A particle in a polyiamond of 44 triangles

·· ·· ·· ·· ·· ·· ▲A ·· ·· ·· ·· ·· ▲B ·· ··
·· ·· ·· ·· ·· ▲C ▼D ▲E ▼F ▲G ▼H ▲I ▼J ▲K ··
·· ▼L ▲M ▼N ▲O ▼P ▲Q ▼R ▲S ▼T ▲U ▼V ▲W ▼X ▲Y
·· ▲Z ▼a ▲b ▼c ▲d ▼e ▲f ▼g ▲h ▼i ▲j ▼k ▲l ··
▲m ▼n ·· ·· ·· ▼o ▲p ▼q ·· ▼r ·· ·· ·· ·· ··

These equilateral triangles of side 1 are joined along their common edges. Bound the lowest eigenvalue λ₁ of the continuum −∇² with hard walls. How fast do the bounds converge?

Bounds are rounded outwards (lower ones down, upper ones up), and the tabulated levels μ are rounded down. Gaps and errors come from the printed numbers.

The area is 11√3, so Faber–Krahn gives λ₁ ≥ 0.9535. Along the three lattice directions, chord lengths ℓ are at most (7, 4, 4) in R, S, g and h; (5, 4, 4) in D and E; (7, 4, 3) in O, P, Q, T, U, V, c, d, e, f and i. Each chord costs at least π²/ℓ², |∇ψ|² is 2/3 of the three squared derivatives' sum, and no triangle, listed or not, has a smaller Σ1/ℓ² than the first, so λ₁ ≥ (2π²/3)(1/49 + 1/16 + 1/16) ≥ 0.9567.

Crouzeix–Raviart functions are linear on each triangle and match only at edge midpoints. Their lowest level μ obeys μu = 16u − 4s, where s sums u over the other edges of an edge's two triangles. By Collatz–Wielandt, the largest s/u for any positive u on the 53 inner edges bounds μ from below:

edge | u | s | s/u ≤
AD | 19 | 27 + 42 = 69 | 3.632
BJ | 13 | 30 + 17 = 47 | 3.616
CD | 27 | 19 + 37 + 42 = 98 | 3.630
CP | 37 | 27 + 45 + 64 = 136 | 3.676
DE | 42 | 19 + 27 + 40 + 67 = 153 | 3.643
EF | 40 | 42 + 67 + 38 = 147 | 3.675
ER | 67 | 42 + 40 + 79 + 85 = 246 | 3.672
FG | 38 | 40 + 36 + 63 = 139 | 3.658
GH | 36 | 38 + 63 + 31 = 132 | 3.667
GT | 63 | 38 + 36 + 83 + 74 = 231 | 3.667
HI | 31 | 36 + 30 + 47 = 113 | 3.646
IJ | 30 | 13 + 31 + 47 + 17 = 108 | 3.600
IV | 47 | 31 + 30 + 63 + 47 = 171 | 3.639
JK | 17 | 13 + 30 + 17 = 60 | 3.530
KX | 17 | 17 + 30 + 13 = 60 | 3.530
LM | 7 | 12 + 11 = 23 | 3.286
MN | 12 | 7 + 11 + 26 = 44 | 3.667
Ma | 11 | 7 + 12 + 8 + 13 = 40 | 3.637
NO | 26 | 12 + 45 + 38 = 95 | 3.654
OP | 45 | 37 + 26 + 38 + 64 = 165 | 3.667
Oc | 38 | 26 + 45 + 26 + 42 = 139 | 3.658
PQ | 64 | 37 + 45 + 79 + 73 = 234 | 3.657
QR | 79 | 67 + 64 + 73 + 85 = 289 | 3.659
Qe | 73 | 64 + 79 + 58 + 67 = 268 | 3.672
RS | 85 | 67 + 79 + 83 + 83 = 312 | 3.671
ST | 83 | 63 + 85 + 83 + 74 = 305 | 3.675
Sg | 83 | 85 + 83 + 71 + 66 = 305 | 3.675
TU | 74 | 63 + 83 + 63 + 63 = 272 | 3.676
UV | 63 | 47 + 74 + 63 + 47 = 231 | 3.667
Ui | 63 | 74 + 63 + 55 + 39 = 231 | 3.667
VW | 47 | 47 + 63 + 30 + 32 = 172 | 3.660
WX | 30 | 17 + 47 + 32 + 13 = 109 | 3.634
Wk | 32 | 47 + 30 + 24 + 16 = 117 | 3.657
XY | 13 | 17 + 30 = 47 | 3.616
Za | 8 | 11 + 3 + 13 = 27 | 3.375
Zn | 3 | 8 + 1 = 9 | 3.000
ab | 13 | 11 + 8 + 26 = 45 | 3.462
bc | 26 | 38 + 13 + 42 = 93 | 3.577
cd | 42 | 38 + 26 + 58 + 31 = 153 | 3.643
de | 58 | 73 + 42 + 31 + 67 = 213 | 3.673
do | 31 | 42 + 58 + 13 = 113 | 3.646
ef | 67 | 73 + 58 + 71 + 42 = 244 | 3.642
fg | 71 | 83 + 67 + 42 + 66 = 258 | 3.634
fq | 42 | 67 + 71 + 15 = 153 | 3.643
gh | 66 | 83 + 71 + 55 + 33 = 242 | 3.667
hi | 55 | 63 + 66 + 33 + 39 = 201 | 3.655
hr | 33 | 66 + 55 = 121 | 3.667
ij | 39 | 63 + 55 + 24 = 142 | 3.642
jk | 24 | 32 + 39 + 16 = 87 | 3.625
kl | 16 | 32 + 24 = 56 | 3.500
mn | 1 | 3 | 3.000
op | 13 | 31 + 15 = 46 | 3.539
pq | 15 | 42 + 13 = 55 | 3.667

So μ ≥ 16 − 4×136/37 = 48/37, from CP and TU. Liu's bound 1/λ₁ ≤ 1/μ + (0.1893h)² allows for what such functions miss on triangles of side h. With h = 1 it gives λ₁ ≥ 1.239. From above, take a continuous piecewise linear ψ with these values on the lattice with h = 1/2, where dots lie on the wall:

                             ·                       ·
                           ·   ·                   ·   ·
                         ·   3   ·   ·   ·   ·   ·   2   ·
                       ·   6   9   9   9   8   7   5   3   ·
     ·   ·   ·   ·   ·   8  13  16  17  16  14  10   7   3   ·
       ·   1   2   4   9  14  18  20  20  17  14  10   5   1   ·
         ·   2   4   8  12  17  19  18  17  14  10   6   ·   ·   ·
       ·   1   2   4   8  12  14  13  12  10   7   5   2   ·
     ·   0   ·   ·   ·   6   9   7   ·   4   ·   ·   ·   ·   ·
   ·   0   ·           ·   3   4   ·   ·   ·
 ·   ·   ·               ·   ·   ·       ·

With Σψ² = 6806 and Σψψ′ = 18335 over neighbouring pairs, λ₁ ≤ 32(20418 − 18335)/(20418 + 18335) ≤ 1.721. On finer meshes, the same two methods give:

h | edges | μ | lower | upper | gap/upper | time
1/2 | 238 | 1.50339 | 1.4834 | 1.7065 | 13% | 20 ms
1/4 | 1004 | 1.555954 | 1.55055 | 1.62887 | 4.8% | 40 ms
1/8 | 4120 | 1.57592 | 1.57453 | 1.60337 | 1.8% | 0.1 s
1/16 | 16688 | 1.583647 | 1.58329 | 1.59434 | 0.69% | 1.4 s (also bounding λ₂ to λ₅)

Given λ₂ ≥ 2.61 from the last mesh, Lehmann–Goerisch with 3761 quartic functions narrows this to 1.588740 ≤ λ₁ ≤ 1.588800.

Against λ₁ ≈ 1.58877, halving h divides the lower bound's error by 2.76, 2.68 and 2.60 in turn, and the upper bound's by 2.94, 2.75 and 2.62. The widest corners are 300°, where ψ grows as r^(3/5), so the factor should tend to 2^(6/5) = 2.30 rather than 4.